Single positivity conditions for spinless fermions on a graph of six sites and ten bonds

The c are fermion operators, and n = c†c. There are N particles. Enclose the lowest eigenvalue E₀ of
  (a) H = 4n₁n₂ + 4n₁n₃ + 4n₂n₃ + 4n₂n₄ + 4n₂n₅ + 4n₂n₆ + 4n₃n₄ + 4n₃n₅ + 4n₃n₆ + 4n₅n₆ − (c†₁c₂ − c†₁c₃ + c†₂c₃ − c†₂c₄ + c†₂c₅ + c†₂c₆ + c†₃c₄ + c†₃c₅ + c†₃c₆ + c†₅c₆ + h.c.); N = 2
  (b) H = 2n₁n₂ + 2n₁n₃ + 8n₂n₃ + 2n₂n₄ + 2n₂n₅ + 2n₂n₆ + 2n₃n₄ + 2n₃n₅ + 2n₃n₆ + 8n₅n₆ + (c†₁c₂ + c†₁c₃ − c†₂c₃ + c†₂c₄ + c†₂c₅ + c†₂c₆ + c†₃c₄ + c†₃c₅ + c†₃c₆ − c†₅c₆ + h.c.); N = 4

Bounds are rounded outwards (lower ones down, upper ones up). Percentages come from the rounded numbers as printed.

(a) H is unchanged by complex conjugation and the site permutations (5 6) and (1 4)(2 3). Average the ground state over the group that these generate, and write ≃ between operators that then have equal means. Then H ≃ −4c†₁c₂ + 4c†₁c₃ − 2c†₂c₃ − 8c†₂c₅ − 2c†₅c₆ + 8n₁n₂ + 8n₁n₃ + 4n₂n₃ + 16n₂n₅ + 4n₅n₆. The aim is to write this as a constant plus positive multiples of operators P with ⟨P⟩ ≥ 0. Below, |A|² is A†A. The standard conditions D, Q and G are A†A for A made of cc, c†c† and c†c, while T1 and T2 are A†A + AA† for ccc and c†cc.

With inequalities on single sites and bonds, the operators are
  P₁ = 2 − Σn ≃ 2 − 2n₁ − 2n₂ − 2n₅ (mean 0)
  P₂ = n₁n₂ (D)
  P₃ = |2n₁(1 − n₂) − c†₁c₂|² = 4n₁ + n₂ − 5n₁n₂ − (2c†₁c₂ + h.c.) ≃ 4n₁ + n₂ − 4c†₁c₂ − 5n₁n₂
  P₄ = n₁n₃ (D)
  P₅ = |n₁(1 − n₃) + c†₁c₃|² = n₁ + n₃ − 2n₁n₃ + (c†₁c₃ + h.c.) ≃ n₁ + n₂ + 2c†₁c₃ − 2n₁n₃
  P₆ = n₂n₃ (D)
  P₇ = (1 − n₂)(1 − n₃) = 1 − n₂ − n₃ + n₂n₃ ≃ 1 − 2n₂ + n₂n₃ (Q)
  P₈ = |n₂(1 − n₃) − c†₂c₃|² = n₂ + n₃ − 2n₂n₃ − (c†₂c₃ + h.c.) ≃ 2n₂ − 2c†₂c₃ − 2n₂n₃
  P₉ = n₂n₅ (D)
  P₁₀ = |n₂(1 − n₅) − c†₂c₅|² = n₂ + n₅ − 2n₂n₅ − (c†₂c₅ + h.c.) ≃ n₂ + n₅ − 2c†₂c₅ − 2n₂n₅
  P₁₁ = n₅n₆ (D)
  P₁₂ = |n₅(1 − n₆) − c†₅c₆|² = n₅ + n₆ − 2n₅n₆ − (c†₅c₆ + h.c.) ≃ 2n₅ − 2c†₅c₆ − 2n₅n₆
Then 2H ≃ 6P₁ + 26P₂ + 2P₃ + 24P₄ + 4P₅ + 9P₆ + 3P₇ + 2P₈ + 48P₉ + 8P₁₀ + 12P₁₁ + 2P₁₂ − 15, so E₀ ≥ −15/2 = −7.5.

Allowing triangles and tetrahedra too, the new operators are
  P₁₃ = |c₁ − c₂ + c₃|² = n₁ + n₂ + n₃ − (c†₁c₂ − c†₁c₃ + c†₂c₃ + h.c.) ≃ n₁ + 2n₂ − 2c†₁c₂ + 2c†₁c₃ − 2c†₂c₃
  P₁₄ = |c₂ + c₃ − c₅ − c₆|² = n₂ + n₃ + n₅ + n₆ + (c†₂c₃ − c†₂c₅ − c†₂c₆ − c†₃c₅ − c†₃c₆ + c†₅c₆ + h.c.) ≃ 2n₂ + 2n₅ + 2c†₂c₃ − 8c†₂c₅ + 2c†₅c₆
  P₁₅ = (n₂ + n₃ + n₅ + n₆ − 1)(n₂ + n₃ + n₅ + n₆ − 2) = 2 − 2n₂ − 2n₃ − 2n₅ − 2n₆ + 2n₂n₃ + 2n₂n₅ + 2n₂n₆ + 2n₃n₅ + 2n₃n₆ + 2n₅n₆ ≃ 2 − 4n₂ − 4n₅ + 2n₂n₃ + 8n₂n₅ + 2n₅n₆ (consecutive integers)
Then H ≃ P₁ + 8P₂ + 8P₄ + 2P₆ + 8P₉ + 6P₁₁ + 2P₁₂ + 2P₁₃ + P₁₄ + P₁₅ − 4, so E₀ ≥ −4.

For an upper bound, fill the orthogonal orbitals (0, 1, 1, 0, 2, 2) and (−3, −1, 1, 3, 0, 0). Then γᵢⱼ = ⟨c†ᵢcⱼ⟩ is the sum of vᵢvⱼ/|v|² over the orbitals v, so γ₁₁ = γ₄₄ = 9/20, γ₂₂ = γ₃₃ = γ₁₂ = γ₃₄ = 3/20, γ₅₅ = γ₆₆ = γ₅₆ = 2/5, γ₁₃ = γ₂₄ = −3/20, γ₂₃ = 1/20, γ₂₅ = γ₂₆ = γ₃₅ = γ₃₆ = 1/5. By Wick's theorem, ⟨nᵢnⱼ⟩ = γᵢᵢγⱼⱼ − γᵢⱼ², so ⟨n₁n₂⟩ = ⟨n₁n₃⟩ = ⟨n₂n₄⟩ = ⟨n₃n₄⟩ = 9/200, ⟨n₂n₃⟩ = ⟨n₂n₅⟩ = ⟨n₂n₆⟩ = ⟨n₃n₅⟩ = ⟨n₃n₆⟩ = 1/50, ⟨n₅n₆⟩ = 0. This gives −4·(3/20) + 4·(−3/20) − 2·(1/20) − 8·(1/5) − 2·(2/5) = −37/10 from the hopping and 16·(9/200) + 20·(1/50) = 28/25 from the interaction. So ⟨H⟩ = −2.58.

Hence −4 ≤ E₀ ≤ −2.58, a gap of 38% of the energy that the trial state gains by hopping (3.7). Numerically (uncertified) E₀ ≈ −2.6361, so the lower bound has 96% of the slack.

(b) H is unchanged by complex conjugation and the site permutations (1 4), (2 3) and (5 6). Average the ground state over the group that these generate, and write ≃ between operators that then have equal means. Then H ≃ 8c†₁c₂ − 2c†₂c₃ + 8c†₂c₅ − 2c†₅c₆ + 8n₁n₂ + 8n₂n₃ + 8n₂n₅ + 8n₅n₆.

With inequalities on single sites and bonds, the operators are
  P₁ = Σn − 4 ≃ −4 + 2n₁ + 2n₂ + 2n₅ (mean 0)
  P₂ = (1 − n₁)(1 − n₂) = 1 − n₁ − n₂ + n₁n₂ (Q)
  P₃ = |n₁(1 − n₂) + 5c†₁c₂|² = n₁ + 25n₂ − 26n₁n₂ + (5c†₁c₂ + h.c.) ≃ n₁ + 25n₂ + 10c†₁c₂ − 26n₁n₂
  P₄ = n₂n₃ (D)
  P₅ = (1 − n₂)(1 − n₃) = 1 − n₂ − n₃ + n₂n₃ ≃ 1 − 2n₂ + n₂n₃ (Q)
  P₆ = |n₂(1 − n₃) − c†₂c₃|² = n₂ + n₃ − 2n₂n₃ − (c†₂c₃ + h.c.) ≃ 2n₂ − 2c†₂c₃ − 2n₂n₃
  P₇ = (1 − n₂)(1 − n₅) = 1 − n₂ − n₅ + n₂n₅ (Q)
  P₈ = |n₂(1 − n₅) + c†₂c₅|² = n₂ + n₅ − 2n₂n₅ + (c†₂c₅ + h.c.) ≃ n₂ + n₅ + 2c†₂c₅ − 2n₂n₅
  P₉ = n₅n₆ (D)
  P₁₀ = (1 − n₅)(1 − n₆) = 1 − n₅ − n₆ + n₅n₆ ≃ 1 − 2n₅ + n₅n₆ (Q)
  P₁₁ = |n₅(1 − n₆) − c†₅c₆|² = n₅ + n₆ − 2n₅n₆ − (c†₅c₆ + h.c.) ≃ 2n₅ − 2c†₅c₆ − 2n₅n₆
Then 5H ≃ 70P₁ + 144P₂ + 4P₃ + 27P₄ + 23P₅ + 5P₆ + 80P₇ + 20P₈ + 5P₉ + 45P₁₀ + 5P₁₁ − 12, so E₀ ≥ −12/5 = −2.4.

Allowing triangles and tetrahedra too, the new operators are
  P₁₂ = |n₁(1 − n₂) + 3c†₁c₂|² = n₁ + 9n₂ − 10n₁n₂ + (3c†₁c₂ + h.c.) ≃ n₁ + 9n₂ + 6c†₁c₂ − 10n₁n₂
  P₁₃ = n₁n₂n₃ + (1 − n₁)(1 − n₂)(1 − n₃) = 1 − n₁ − n₂ − n₃ + n₁n₂ + n₁n₃ + n₂n₃ ≃ 1 − n₁ − 2n₂ + 2n₁n₂ + n₂n₃ (T1)
  P₁₄ = |c†₂ + c†₃ − c†₅ − c†₆|² = 4 − n₂ − n₃ − n₅ − n₆ − (c†₂c₃ − c†₂c₅ − c†₂c₆ − c†₃c₅ − c†₃c₆ + c†₅c₆ + h.c.) ≃ 4 − 2n₂ − 2n₅ − 2c†₂c₃ + 8c†₂c₅ − 2c†₅c₆
  P₁₅ = (n₂ + n₃ + n₅ + n₆ − 2)(n₂ + n₃ + n₅ + n₆ − 3) = 6 − 4n₂ − 4n₃ − 4n₅ − 4n₆ + 2n₂n₃ + 2n₂n₅ + 2n₂n₆ + 2n₃n₅ + 2n₃n₆ + 2n₅n₆ ≃ 6 − 8n₂ − 8n₅ + 2n₂n₃ + 8n₂n₅ + 2n₅n₆ (consecutive integers)
Then 31H ≃ 341P₁ + 572P₂ + 20P₃ + 48P₅ + 186P₁₀ + 8P₁₂ + 138P₁₃ + 31P₁₄ + 31P₁₅ + 110, so E₀ ≥ 110/31 ≥ 3.5483.

For an upper bound, take the state (unnormalized; a ket lists its sites' occupations, and its own creation operators stand in the order of those sites):
  |110110⟩ + |110101⟩ + |101110⟩ + |101101⟩ on sites 1, 2, 3, 4, 5 and 6, with ⟨c†₁c₂⟩ = ⟨c†₁c₃⟩ = ⟨c†₂c₄⟩ = ⟨c†₂c₅⟩ = ⟨c†₂c₆⟩ = ⟨c†₃c₄⟩ = ⟨c†₃c₅⟩ = ⟨c†₃c₆⟩ = ⟨n₂n₃⟩ = ⟨n₅n₆⟩ = 0, ⟨c†₂c₃⟩ = ⟨c†₅c₆⟩ = ⟨n₁n₂⟩ = ⟨n₁n₃⟩ = ⟨n₂n₄⟩ = ⟨n₃n₄⟩ = 1/2, ⟨n₂n₅⟩ = ⟨n₂n₆⟩ = ⟨n₃n₅⟩ = ⟨n₃n₆⟩ = 1/4
This gives −4·(1/2) = −2 from the hopping and 8·(1/2) + 8·(1/4) = 6 from the interaction. So ⟨H⟩ = 4.

Hence 3.5483 ≤ E₀ ≤ 4, a gap of 23% of the energy that the trial state gains by hopping (2). Numerically E₀ ≈ 4.0000, so the lower bound has all of the slack.